Ground-state energy of soft matter in 8 dimensions with the Hertzian repulsion max(0, 1 − r/1.7)^(5/2)

Identical classical particles lie in 8 dimensions at mean density 1, with the pair energy v(r) = max(0, 1 − r/1.7)^(5/2). They may coincide. Bound e₀, the infimum of the energy per particle e over all periodic configurations, with any cell and any number of particles in it.

Bounds are rounded outwards (lower ones down, upper ones up). Unless stated otherwise, gaps come from the printed bounds, and shares of the gap are rounded so that they add up.

Poisson summation gives, for any smooth and rapidly falling radial h,
e = [ĥ(0) − h(0)]/2 + ½ Σ n (v − h)(r) + ½ Σ m ĥ(k),
where n is the mean number of partners at distance r, m ≥ 0 is the Bragg intensity at |k| > 0 (1 for each reciprocal vector of a lattice), and transforms use exp(−2πik·x). The first term is Cohn and Kumar's bound if h ≤ v and ĥ ≥ 0. Numerically v̂(0) = 3.188, and v̂ dips to −0.0031 at k = 1.18, so h = v isn't allowed. The E₈ crystal has its first Bragg shell at 1.414, and putting that at the dip would take (1.414/1.18)⁸ = 4.3 particles per site.

The best trial crystal from a wider scan, and four of its rivals, with each pair on a site costing v(0) = 1. Both v and e use the unrounded r, and e covers all shells, with the tail bounded.
crystal | per site | first three r (n) on other sites | v(r) | e, at most
D₈* | 1 | 1.091 (16), 1.542 (368), 1.889 (448) | 0.0770, 0.00262, 0 | 1.099
E₈ | 2 | 1.542 (480), 2.181 (4320), 2.671 (13440) | 0.00262, 0, 0 | 1.130
A₈* | 1 | 1.082 (18), 1.431 (72), 1.622 (240) | 0.0798, 0.00998, 0.000445 | 1.131
E₈ | 3 | 1.622 (720), 2.294 (6480), 2.81 (20160) | 0.000445, 0, 0 | 1.161
D₈* | 2 | 1.189 (32), 1.682 (736), 2.06 (896) | 0.0495, 1.19×10⁻⁵, 0 | 1.297

A certificate of degree 3. With x = 0.8πr² and y = πk²/0.8, the transform takes x, x², x³ times e⁻ˣ to 4 − y, 20 − 10y + y², 120 − 90y + 18y² − y³ times 0.8^(−4) e⁻ʸ. So
h = (0.728 + 0.0269x + 0.101x² − 0.0173x³) e⁻ˣ has
ĥ = 0.8^(−4) (0.7796 + 0.5201y − 0.2104y² + 0.0173y³) e⁻ʸ.
Interval arithmetic proves h ≤ v and ĥ ≥ 0. It's nearly tight at r = 0.51 (v = 0.4100, h = 0.4077), r = 1.63 (v = 0.0003441, h = 0.0003275) and k = 1.3 (ĥ = 6.8×10⁻⁵). With ĥ(0) = 1.9033 it gives e₀ ≥ 0.58.

Higher degrees, verified in the same way, with the best of five widths. Gaps are relative to the correlation energy, 0.495, by which the upper bound undercuts the 1.594 of uncorrelated particles. The shells (uncertified) are the first with a weight over 0.001 in the relaxed optimum, the cheapest n, m ≥ 0 that obey Poisson's formula to that degree. No configuration need have them.
degree | x/πr² | r (n) | k (m) | lower bound | gap | seconds (for that width)
3 | 0.8 | 0.515 (2.25), 1.628 (822) | 1.3 (239) | 0.605 | 100% | 0.06
7 | 0.8 | 0.523 (3.09), 1.614 (681), 2.311 (8019) | 1.228 (167), 1.858 (1776) | 0.810 | 58% | 0.08
15 | 0.8 | 0.482 (3.01), 1.611 (655), 2.232 (4726) | 1.218 (168), 1.787 (1301) | 0.858 | 49% | 0.1
27 | 1 | 0.474 (2.98), 1.611 (653), 2.222 (4343) | 1.218 (169), 1.78 (1273) | 0.863 | 48% | 0.2
41 | 2 | 0.474 (2.99), 1.611 (653), 2.221 (4326) | 1.217 (169), 1.78 (1272) | 0.863 | 48% | 0.6
So 0.863 ≤ e₀ ≤ 1.099.

The gap, from unrounded values, shell by shell in the best trial state:
shell | n or m | share of gap
r = 1.091 | 16 | 34.2%
r = 1.542 | 368 | 21.2%
r = 1.889 | 448 | 28.5%
k = 1.297 | 112 | 12.3%
k = 1.834 | 1136 | 1.9%
k = 2.246 | 3136 | under 0.1%
Farther shells supply 1.9%.

The last h also proves e₀ ≥ 1.2364ρ − 0.3734 at every density ρ.